A Delsarte–Yudin test of an eigenspace embedding of the block graph of a Steiner system S(2, 4, 25) with all antipodes as a ground state of −ln r on S²⁴

N = 100 classical particles lie on the unit sphere in ℝ²⁵, and r is the chord between two. The energy E sums −ln r over all 4950 pairs, and E₀ is its minimum. The candidate is the vertices of the block graph of a Steiner system S(2, 4, 25), which is distance-regular with intersection array {28, 12; 1, 16}, projected on the eigenspace −4 of its adjacency matrix and normalized, together with their negatives.

Bounds are rounded outwards (lower ones down, upper ones up). Unlike other decimals, differences from a bound (also as percentages) use its printed value.

A vertex has 28, 21 others at graph distances 1, 2. The eigenvalue equation for the inner products t_i at distance i reads 28t₁ = −4, 1 + 15t₁ + 12t₂ = −4t₁, so they are −1/7, 1/7. Their squares sum to 2 over all vertices, which confirms the dimension 50/2 = 25. The negatives repeat each count with the opposite sign.

With t = x·y = 1 − r²/2, a pair has f(t) = −½ ln(2 − 2t). The zonal polynomials of S²⁴ are P₁ = t, P₂ = (25t² − 1)/24, P₃ = (9t³ − t)/8, P₄ = (261t⁴ − 54t² + 1)/208, … Decimals are calculated from unrounded values, and then rounded.
t | partners n | f | P₂ | P₃ | P₄
−1 | 1 | −0.6931472 | 1 | −1 | 1
−1/7 | 49 | −0.4133393 | −1/49 | 5/343 | 1/31213
1/7 | 49 | −0.2694983 | −1/49 | −5/343 | 1/31213
So E/N = ½ Σ n f = −17.07609. The candidate's structure factors S_k = 1 + Σ n P_k are S₁ = 0, S₂ = 0, S₃ = 0, S₄ = 1276/637, so it's a 3-design. Any configuration's S_k are sums of squares, and for h = Σ c_k P_k,
2E/N = 100c₀ − h(1) + Σ n (f − h) + Σ_(k≥1) c_k S_k.
A bound needs h ≤ f and c₁, c₂, … ≥ 0.

Interpolating f at its own −1, −1/7, −1/7, 1/7, 1/7 gives Newton coefficients −0.6931472, 0.3264425, 0.129567, 0.0885812, 0.07197599, and h = −0.3361864 + 0.5189393 P₁ + 0.2564756 P₂ + 0.1518573 P₃ + 0.05736018 P₄. It proves E₀/N ≥ −17.1336, and misses the candidate by (c₄S₄)/2 ≈ 0.0575.

In an ideal 3-design, the 99 partners would have Σt = −1, Σt² = 3, Σt³ = −1. Gauss quadrature puts them at the roots of 37t² + 12t − 1, that is at −0.3931, 0.0688, with weights 16.9, 82.1. Let h touch f nearby. The divided differences of f at −2/5, −2/5, 1/10, 1/10 are
order 0: −0.5148097, −0.5148097, −0.2938933, −0.2938933
order 1: 0.3571429, 0.4418328, 0.5555556
order 2: 0.1693798, 0.2274456
order 3: 0.1161316
Newton's products expand as
t + 2/5 = 2/5 + P₁
(t + 2/5)² = 1/5 + (4/5) P₁ + (24/25) P₂
(t + 2/5)²(t − 1/10) = 3/250 + (43/225) P₁ + (84/125) P₂ + (8/9) P₃
So h = −0.336683 + 0.5148407 P₁ + 0.2406451 P₂ + 0.1032281 P₃. The slack f − h = (t + 2/5)²(t − 1/10)² f⁽⁴⁾(ξ)/24 is nonnegative, like every derivative of f. Hence E₀/N ≥ (100c₀ − h(1))/2 ≈ (100 × (−0.336683) − 0.5220309)/2, and
−17.0952 ≤ E₀/N ≤ −17.0760.

These bounds differ by 0.0192, which is 4.3% of the 0.447 saved over random positions. Of the slack, 54.9% comes from t = −1, 38.4% from t = −1/7 and 6.7% from t = 1/7. The candidate is not a ground state: numerical descent reaches a verified E/N ≤ −17.0880, which is below the candidate's E/N by 0.0119, or 62% of the gap. So −17.0952 ≤ E₀/N ≤ −17.0880.

Lower degrees give −17.41 (degree 1, contacts at −0.01) and −17.174 (degree 2, contacts at −1, 0.02).